Four-photon Rabi model with a Kerr term: can a converged truncation be trusted?

A doublet (σz = ±1, σ₊ = σ₋† = |↑⟩⟨↓|) couples to an untruncated oscillator a. In units of a's quantum,
H = a†a + 0.5σz + 0.036a†²a² + 0.02(a⁴ + a†⁴)(σ₊ + σ₋).
Among the states that H connects to |0,↓⟩ (no quanta), the lowest level seems to settle when a few are kept. Is that plateau the sector's ground energy?

Bounds are rounded outwards (lower ones down, upper ones up).

a⁴σ₊ annihilates |0,↓⟩, and a†⁴σ₊ and a†⁴σ₋ alternately generate |0,↓⟩, |4,↑⟩, |8,↓⟩, |12,↑⟩, |16,↓⟩, …. In this chain d(n) = ⟨n|H|n⟩ and β(n) = ⟨n−1|H|n⟩², counting sites from 0.
|8j,↓⟩: d(2j) = 8j − 0.5 + 0.036(8j)(8j−1) = 2.304j² + 7.712j − 0.5, β(2j) = 0.0004(8j)(8j−1)(8j−2)(8j−3).
|8j+4,↑⟩: d(2j+1) = (8j+4) + 0.5 + 0.036(8j+4)(8j+3) = 2.304j² + 10.016j + 4.932, β(2j+1) = 0.0004(8j+4)(8j+3)(8j+2)(8j+1).
Thus d = −0.5, 4.932, 9.516, 17.252, 24.14, 34.18, 43.372, 55.716, … and β = 0, 0.0096, 0.672, 4.752, 17.472, 46.512, 102.0096, 196.56, ….

Cut after sites 1, 2, 3, 4, 6 and 8, the chain gives the upper bounds −0.50176673, −0.50178880, −0.50178941, −0.50178944, −0.50178944 and −0.50178944.

Further along, a flat wave of alternating sign has about this energy:
n | (d(n) + d(n+1))/2 | β(n+1) | β(n+2) | mean d minus both √β
2 | 13.384 | 4.752 | 17.472 | 7.02
4 | 29.16 | 46.512 | 102.0096 | 12.2
10 | 104.136 | 1303.2096 | 1867.968 | 24.8
20 | 321.256 | 18523.2096 | 22386.144 | 35.5
40 | 1101.096 | 278889.6096 | 307381.536 | 18.6
100 | 6205.416 | 10498248.0096 | 10921835.232 | −340
200 | 23928.616 | 165896976.0096 | 169229397.792 | −1960
400 | 93935.016 | 2637859872.0096 | 2664296106.912 | −9042

Far out, d grows as 2.304j² and √β as 1.28j². Put the amplitudes 1, −1, … on the 20 sites from n = 2j, which have 19 links between them. The energy is (Σd − 2Σ√β)/20:
j | Σd | Σ√β ≥ | energy ≤
10 | 12683.36 | 5517.97 | 82.4
50 | 146955.36 | 73249.17 | 22.9
100 | 522155.36 | 267353.17 | −627.5
200 | 1963755.36 | 1020361.17 | −3848.3
1000 | 46674155.36 | 24554825.17 | −121774.7
Its leading term is (2.304 − 38·1.28/20)j² ≈ −0.128j², which tends to −∞. So H has no lower bound in this sector, and −0.50178944 is not a ground-state energy.

Longer cuts give −0.50178944 after site 60, −142.96 after site 100 and −1435 after site 200.